Casimir inequalities for a spin-(3/2, 3/2, ½) Heisenberg strip with three sites, one square and one hexagon per cell

Each cell n ∈ ℤ has spins aₙ, bₙ and cₙ of lengths 3/2, 3/2 and ½ (ħ = 1), and

H = Σₙ [aₙ·aₙ₊₁ + bₙ·bₙ₊₁ + aₙ·bₙ₊₁ + bₙ·cₙ₊₁ + cₙ·aₙ₊₂].

Bound the ground-state energy per cell, e, in exact rationals by adding angular momenta.

Bounds are rounded outwards (lower ones down, upper ones up). The gap and percentages come from the printed bounds, and the one after “at most” is rounded up.

Averaged over n, let x = ⟨aₙ·aₙ₊₁ + bₙ·bₙ₊₁⟩/2, y = ⟨aₙ·bₙ₊₁⟩ and z = ⟨bₙ·cₙ₊₁ + cₙ·aₙ₊₂⟩/2, so that e = 2x + y + 2z. A block here is two groups of spins, with one coupling inside each and one between them. The pairs in a group of total length A add up to [A(A + 1) − Σs(s + 1)]/2, and groups of lengths A ≥ B have a scalar product in [−B(A + 1), AB]. A block's lowest level, averaged over its images under the lattice's symmetries, is a linear inequality on the means, and a linear program combines these.

Single bonds give x ≥ −15/4, y ≥ −15/4 and z ≥ −5/4, so e ≥ −15/2 − 15/4 − 5/2 = −55/4 = −13.75.

Blocks of three spins:
- a₂·(a₁ + a₃) ≥ −3/2×(3 + 1), so x ≥ −3 (the last optimum had −15/4).
- b₂·(a₁ + b₁) ≥ −3/2×(3 + 1), so x + y ≥ −6 (was −15/2).
- c₂·(b₁ + a₄) ≥ −½×(3 + 1), so z ≥ −1 (was −5/4).
Then e = x + (x + y) + 2z ≥ −3 − 6 − 2 = −11. An optimal point is x = −3, y = −3, z = −1.

Blocks of four spins:
- b₂·(a₁ + b₁ + b₃) ≥ −3/2×(9/2 + 1), so 2x + y ≥ −33/4 (was −9).
Then e = (2x + y) + 2z ≥ −33/4 − 2 = −41/4 = −10.25. An optimal point is x = −5/2, y = −13/4, z = −1.

Blocks of five spins:
- b₂·(a₁ + b₁ + b₃ + c₃) ≥ −3/2×(5 + 1), so 2x + y + z ≥ −9 (was −37/4).
Then e = (2x + y + z) + z ≥ −9 − 1 = −10. An optimal point is x = −9/4, y = −7/2, z = −1. Such blocks of six gain nothing in x, y and z alone.

All two-group blocks of up to six among nine consecutive spins (ordered a₁, b₁, c₁, a₂, …), with 16 unknowns, give e ≥ −9.4628 from 16 inequalities, a separate certificate that is not printed.

From above, take products of blocks in which two groups at full length are coupled to their least total spin. The projection theorem gives the moments, and a bond between blocks has their product. Periods of 1, 2 and 3 cells were searched.
- Single spins, repeated every two cells: point a₁, b₁, c₂ up and c₁, a₂, b₂ down. Then x = −9/4, y = −9/4 and z = (2×3/4 − 2×3/4)/4 = 0, so e ≤ −27/4 = −6.75.
- Pairs: nothing lower was found.
- Up to five spins: nothing lower was found.

Numerically, locally translation-invariant density matrices on 7 spins certify e ≥ −10.278 (2 s for the best cluster tried), and a matrix-product state of bond dimension 32 certifies e ≤ −8.623 (3 s). The gap between the rational bounds −9.4628 (from all two-group blocks) and −27/4 is 2.71, about 31% of |e| ≈ 8.623. By the numerical bounds, the rational lower bound's own error is at most 31% of that gap.

The matrix-product state has x = −2.357, y = −2.529 and z = −0.690 (uncertified). Its excess over −10, which includes its own error, is the sum of each inequality's slack times its multiplier:

inequality | slack | multiplier | product
2x + y + z ≥ −9 | 1.067 | 1 | 1.067
z ≥ −1 | 0.310 | 1 | 0.310

These products, from the rounded means, add up to 1.377.

With coupling J on the z bonds, e = 2x + y + 2Jz. Leaving out the uncoupled pairs, the inequalities above give:

J | optimal x, y, z | e ≥
0 to 1/2 | −9/4, −15/4, −3/4 | −33/4 − (3/2)J
1/2 to 4 | −9/4, −7/2, −1 | −8 − 2J